From D towards DQG, one inequality at a time: H₂CNCHO with C2–O at 1.4 Å, (6e, 6o)

The model geometry is C1, with these bond lengths in Å: C1–N 1.25; C2–N 1.34; C2–O 1.20; C1–H1 1.08; C1–H2 1.09; C2–H3 1.11. Angles: C2–N–C1 139°, O–C2–N 127°, H1–C1–N 119°, H2–C1–N 124°, H3–C2–N 110°. Dihedrals: O–C2–N–C1 −89°, C2–N–C1–H1 180°, H2–C1–N–C2 −1°, H3–C2–N–C1 101°. From there C2–O is set to 1.4 Å, the pieces moving rigidly. H is the Coulomb Hamiltonian of 6 electrons in the 6 natural orbitals of a singlet CASSCF/def2-SVP solution, with 12 inner orbitals kept full. This finite model is defined by its integrals in double precision, and its lower bounds say nothing about the continuum.

Orbitals (main atomic weights):
1: σ(C2–O); O 2p 59%, C2 2p 28%
2: π(C1–N); N 2p 53%, C1 2p 41%
3: π(C2–O); O 2p 67%, C2 2p 27%
4: π*(C2–O); C2 2p 46%, O 2p 25%
5: π*(C1–N); C1 2p 43%, N 2p 34%
6: σ*(C2–O); C2 2p 30%, O 2p 30%, C2 2s 22%

The determinant Φ with occupations |222000⟩ lies at −206.5299 hartree. E is H's lowest singlet eigenvalue, in millihartree (mEh) from there, and −E will be called the correlation energy. Starting from the D lower bound, how much does each short violated inequality of type Q or G buy?

Energy bounds are rounded outwards (lower ones down, upper ones up). The gaps and percentages that follow come from the printed numbers.

⟨H⟩ is linear in the one- and two-electron density matrices (the moments), so its minimum under conditions that every state obeys is a lower bound, here certified in interval arithmetic. The minimizing moments are called the optimum. With annihilators a, occupations n = a†a and their total N, ⟨B†B⟩ ≥ 0 for any linear combination B of monomials aa (D), a†a† (Q) or a†a (G). The moments are spin-invariant, and obey the sum rules ⟨X(N − 6)⟩ = ⟨XS_z⟩ = 0 for X = 1 or a†a.

Full CI (175 singlet functions) gives a state Ψ with the leading weights |222000⟩ 0.898, |202020⟩ 0.022, |220200⟩ 0.020, |121101⟩ 0.013, |202110⟩ 0.011, |220110⟩ 0.0081 and occupations 1.962, 1.916, 1.911, 0.090, 0.083, 0.038. Ψ proves E ≤ −126.52 and is numerically exact, so a lower bound's gap to that is its own slack. D gives E ≥ −2577.6, a gap of 1937% of the correlation energy, and DQG gives E ≥ −130.60 (3.2%, in 0.09 s). Each step below finds a few monomials that expose a violation in the last optimum, imposes the condition on all their combinations (a small block of its matrix), and minimizes again. Progress is given as a share of the way from D to DQG. Moments are uncertified, and those of the D optimum include the occupations 2.648, 2.849, 0.081, 0.015, 0.079, 0.328.

Step 1. The optimum violates G on orbitals 1 [σ(C2–O)] and 2 [π(C1–N)]. For B = a†₂↑a₁↓, B†B = n₁↓(1−n₂↑) = n₁↓ − n₁↓n₂↑ has the mean 0.040 in Ψ, but −2.203 in that optimum. Then E ≥ −2104.6, up by 473.0, and 19% of the way.

Step 2. The optimum violates G on orbitals 1 [σ(C2–O)], 2 [π(C1–N)] and 5 [π*(C1–N)]. Take B₁ = a†₂↑a₁↓ and B₂ = a†₅↑a₁↓.
rounded mean of | Ψ | after step 1
B₁†B₁ = n₁↓(1−n₂↑) = n₁↓ − n₁↓n₂↑ | 0.040 | 0.000
B₂†B₂ = n₁↓(1−n₅↑) = n₁↓ − n₁↓n₅↑ | 0.942 | −0.320
B₁†B₂ = −n₁↓a†₅↑a₂↑ | 0.000 | −1.421
The last column's −0.320 for B₂ is already impossible, and the cross term makes it worse. For B = B₁ + B₂, ⟨B†B⟩ = 0.000 − 0.320 − 2×1.421 = −3.162, against 0.982 in Ψ. Then E ≥ −1964.3, up by 140.3, and 25% of the way.

Step 3. The optimum violates Q on orbital 1 [σ(C2–O)]. For B = a†₁↑a†₁↓, B†B = (1−n₁↑)(1−n₁↓) = 1 − n₁↑ − n₁↓ + n₁↑n₁↓ has the mean 0.009 in Ψ, but −0.694 in that optimum. Then E ≥ −1958.0, up by 6.3, and 25% of the way.

Step 4. The optimum violates G on orbitals 2 [π(C1–N)] and 3 [π(C2–O)]. For B = a†₂↑a₃↓, B†B = (1−n₂↑)n₃↓ = n₃↓ − n₂↑n₃↓ has the mean 0.037 in Ψ, but −0.808 in that optimum. Then E ≥ −1875.3, up by 82.7, and 29% of the way.

Step 5. The optimum violates G on orbitals 1 [σ(C2–O)] and 2 [π(C1–N)]. Take B₁ = a†₂↑a₁↓ and B₂ = a†₁↑a₁↓.
rounded mean of | Ψ | after step 4
B₁†B₁ = n₁↓(1−n₂↑) = n₁↓ − n₁↓n₂↑ | 0.040 | 0.030
B₂†B₂ = (1−n₁↑)n₁↓ = n₁↓ − n₁↑n₁↓ | 0.010 | −0.049
B₁†B₂ = −n₁↓a†₁↑a₂↑ | 0.001 | −0.714
The last column's −0.049 for B₂ is already impossible, and the cross term makes it worse. For B = B₁ + B₂, ⟨B†B⟩ = 0.030 − 0.049 − 2×0.714 = −1.447, against 0.052 in Ψ. Then E ≥ −1789.8, up by 85.5, and 32% of the way.

Step 6. The optimum violates G on orbitals 1 [σ(C2–O)], 2 [π(C1–N)] and 3 [π(C2–O)]. Take B₁ = a†₁↑a₃↓ and B₂ = a†₂↑a₃↓.
rounded mean of | Ψ | after step 5
B₁†B₁ = (1−n₁↑)n₃↓ = n₃↓ − n₁↑n₃↓ | 0.011 | 0.182
B₂†B₂ = (1−n₂↑)n₃↓ = n₃↓ − n₂↑n₃↓ | 0.037 | 0.000
B₁†B₂ = −n₃↓a†₂↑a₁↑ | 0.001 | −0.521
In the last column B₂ has a mean square of about zero, which by Cauchy–Schwarz leaves no room for such a cross term. For B = B₁ + B₂, ⟨B†B⟩ = 0.182 + 0.000 − 2×0.521 = −0.860, against 0.050 in Ψ. Then E ≥ −1735.8, up by 54.0, and 34% of the way.

Step 7. The optimum violates G on orbitals 2 [π(C1–N)] and 3 [π(C2–O)]. Take B₁ = a†₃↑a₃↓ and B₂ = a†₂↑a₃↓.
rounded mean of | Ψ | after step 6
B₁†B₁ = (1−n₃↑)n₃↓ = n₃↓ − n₃↑n₃↓ | 0.012 | 0.129
B₂†B₂ = (1−n₂↑)n₃↓ = n₃↓ − n₂↑n₃↓ | 0.037 | 0.035
B₁†B₂ = −n₃↓a†₂↑a₃↑ | −0.005 | 0.487
In the last column the cross term's size exceeds the Cauchy–Schwarz limit √(0.129×0.035) = 0.067. For B = B₁ − B₂, ⟨B†B⟩ = 0.129 + 0.035 − 2×0.487 = −0.810, against 0.059 in Ψ. Then E ≥ −1714.4, up by 21.4, and 35% of the way.

Step 8. The optimum violates G on orbitals 2 [π(C1–N)], 3 [π(C2–O)] and 5 [π*(C1–N)]. Take B₁ = a†₂↑a₃↓ and B₂ = a†₅↑a₃↓.
rounded mean of | Ψ | after step 7
B₁†B₁ = (1−n₂↑)n₃↓ = n₃↓ − n₂↑n₃↓ | 0.037 | 0.067
B₂†B₂ = n₃↓(1−n₅↑) = n₃↓ − n₃↓n₅↑ | 0.923 | −0.010
B₁†B₂ = −n₃↓a†₅↑a₂↑ | 0.000 | −0.484
The last column's −0.010 for B₂ is already impossible, and the cross term makes it worse. For B = B₁ + B₂, ⟨B†B⟩ = 0.067 − 0.010 − 2×0.484 = −0.911, against 0.960 in Ψ. Then E ≥ −1676.3, up by 38.1, and 37% of the way.

Step 9. The optimum violates G on orbitals 1 [σ(C2–O)], 2 [π(C1–N)] and 6 [σ*(C2–O)]. Take B₁ = a†₆↑a₂↓ and B₂ = a†₁↑a₂↓.
rounded mean of | Ψ | after step 8
B₁†B₁ = n₂↓(1−n₆↑) = n₂↓ − n₂↓n₆↑ | 0.941 | 0.352
B₂†B₂ = (1−n₁↑)n₂↓ = n₂↓ − n₁↑n₂↓ | 0.018 | −0.079
B₁†B₂ = −n₂↓a†₁↑a₆↑ | 0.000 | 0.525
The last column's −0.079 for B₂ is already impossible, and the cross term makes it worse. For B = B₁ − B₂, ⟨B†B⟩ = 0.352 − 0.079 − 2×0.525 = −0.777, against 0.959 in Ψ. Then E ≥ −1638.5, up by 37.8, and 38% of the way.

Step 10. The optimum violates Q on orbitals 1 [σ(C2–O)], 3 [π(C2–O)] and 4 [π*(C2–O)]. Take B₁ = a†₁↑a†₃↑ and B₂ = a†₁↑a†₄↑.
rounded mean of | Ψ | after step 9
B₁†B₁ = (1−n₁↑)(1−n₃↑) = 1 − n₁↑ − n₃↑ + n₁↑n₃↑ | 0.004 | 0.087
B₂†B₂ = (1−n₁↑)(1−n₄↑) = 1 − n₁↑ − n₄↑ + n₁↑n₄↑ | 0.015 | −0.017
B₁†B₂ = −(1 − n₁↑)a†₄↑a₃↑ | 0.001 | 0.328
The last column's −0.017 for B₂ is already impossible, and the cross term makes it worse. For B = B₁ − B₂, ⟨B†B⟩ = 0.087 − 0.017 − 2×0.328 = −0.586, against 0.017 in Ψ. Then E ≥ −1606.4, up by 32.1, and 40% of the way.

Some later steps, taken in the same way:
step | type | the block's lowest eigenvalue | E ≥ | of the way | gap over −E
15 | Q | −0.26 | −1489.0 | 44% | 1077%
20 | Q | −0.19 | −1409.0 | 48% | 1014%
30 | Q | −0.12 | −1287.4 | 53% | 918%
40 | Q | −0.20 | −1206.0 | 56% | 853%

At step 10, withdrawing the block of step 1, 2, 3, 4, 5, 6, 7, 8, 9 or 10 would cost under 0.1, 11.5, 16.7, under 0.1, 22.4, 46.2, 56.7, 40.1, 65.5 or 32.1 mEh. After step 40, the whole matrices still have an eigenvalue of −0.87 in Q and −2.5 in G.